Delsarte–Yudin bounds for 25 particles on the sphere S² with the long-range repulsion −r³

N = 25 classical particles lie on the unit sphere in ℝ³, and r is the chord between two. The energy E sums −r³ over all 300 pairs, and E₀ is its minimum. Particles may coincide.

Bounds, including those on the energy's second difference in N, are rounded outwards (lower ones down, upper ones up) after allowing for numerical error, which can move even a round value. Gaps and the slack on the trial come from the printed bounds.

With t = x·y = 1 − r²/2, a pair has f(t) = −(2 − 2t)^(3/2). The zonal polynomials of S² are P₁ = t, P₂ = (3t² − 1)/2, P₃ = (5t³ − 3t)/2, P₄ = (35t⁴ − 30t² + 3)/8, P₅ = (63t⁵ − 70t³ + 15t)/8, … By the addition theorem, each structure factor S_k = 1 + (2/25) Σ_pairs P_k(t) is a sum of squares. For h = Σ c_k P_k,
E = 312.5 c₀ − 12.5 h(1) + Σ_pairs (f − h) + 12.5 Σ_(k≥1) c_k S_k,
so E₀ ≥ 312.5 c₀ − 12.5 h(1) if h ≤ f and c₁, c₂, … ≥ 0. Numerically f = −3.20 + 4.11 P₁ − 0.762 P₂ − 0.0970 P₃ − 0.0288 P₄ − 0.0117 P₅ − 0.00570 P₆ + … The negative P₂ term rules out h = f.

Linear programs find h, and interval arithmetic proves h ≤ f. The dual optimum (uncertified) gives a particle w partners at each contact point t, and its first negative S_k shows the least degree worth trying next.
degree | t (w) with w ≥ 0.01 | f(t) | lower bound | next S_k ≤ −0.002 (k ≤ 30) | seconds
1 | −1 (12.5), 1 (11.5) | −8, 0 | −1250.01 | – | 0.03

The best of 300 descents puts the particles on 2 sites, to within r = 0.02: 1 site holding 13 and 1 site holding 12. Pairs of sites lie at t = −1 (×1). Its S_k start 0.040, 25, 0.040, 25, 0.040, 25. Its verified energy gives −1250.01 ≤ E₀ ≤ −1247.99. Random positions average −960.0, so the correlation energy (the amount that the upper bound saves) is 288.0. Relative to the correlation energy, the gap is 0.70% at degree 1.

A short certificate is exactly
h = −4.0001 + 4 P₁,
with h ≤ f proved on 17 subintervals. It has h(1) = −0.0001 against f(1) = 0, so E₀ ≥ −1250.03. Its slack on the trial is 2.04. From unrounded values, S₁ supplies 98.5% of that. The table shares out the rest, assigning the trial's pairs to the nearest local minimum of f − h.
t | P₁ | f | h | pairs | share of slack
−1 | −1 | −8.0000 | −8.0001 | 156 | 0.8%
1 | 1 | 0 | −0.0001 | 144 | 0.7%

The same h gives E₀ ≥ −2.00005N² + 0.00005N for every N.
N | lower | trial's sites × occupancy | upper
23 | −1058.03 | 1×12 + 1×11 | −1055.99
24 | −1152.0276 | 2×12 | −1151.9999
25 | −1250.03 | 1×13 + 1×12 | −1247.99
26 | −1352.0325 | 2×13 | −1351.9999
27 | −1458.04 | 1×14 + 1×13 | −1455.99
With the best bounds for 25, this puts E₀(26) − 2E₀(25) + E₀(24) between −8.1 and −3.9.

Must particles come close? If all pairs have r ≥ r₀, h ≤ f is only needed there, and degree 30 gives E ≥ −1249.83 for r₀ = 0.02, E ≥ −1248.95 for r₀ = 0.05 and E ≥ −1241.20 for r₀ = 0.1. The last exceeds the upper bound, so every ground state has a pair with r < 0.1.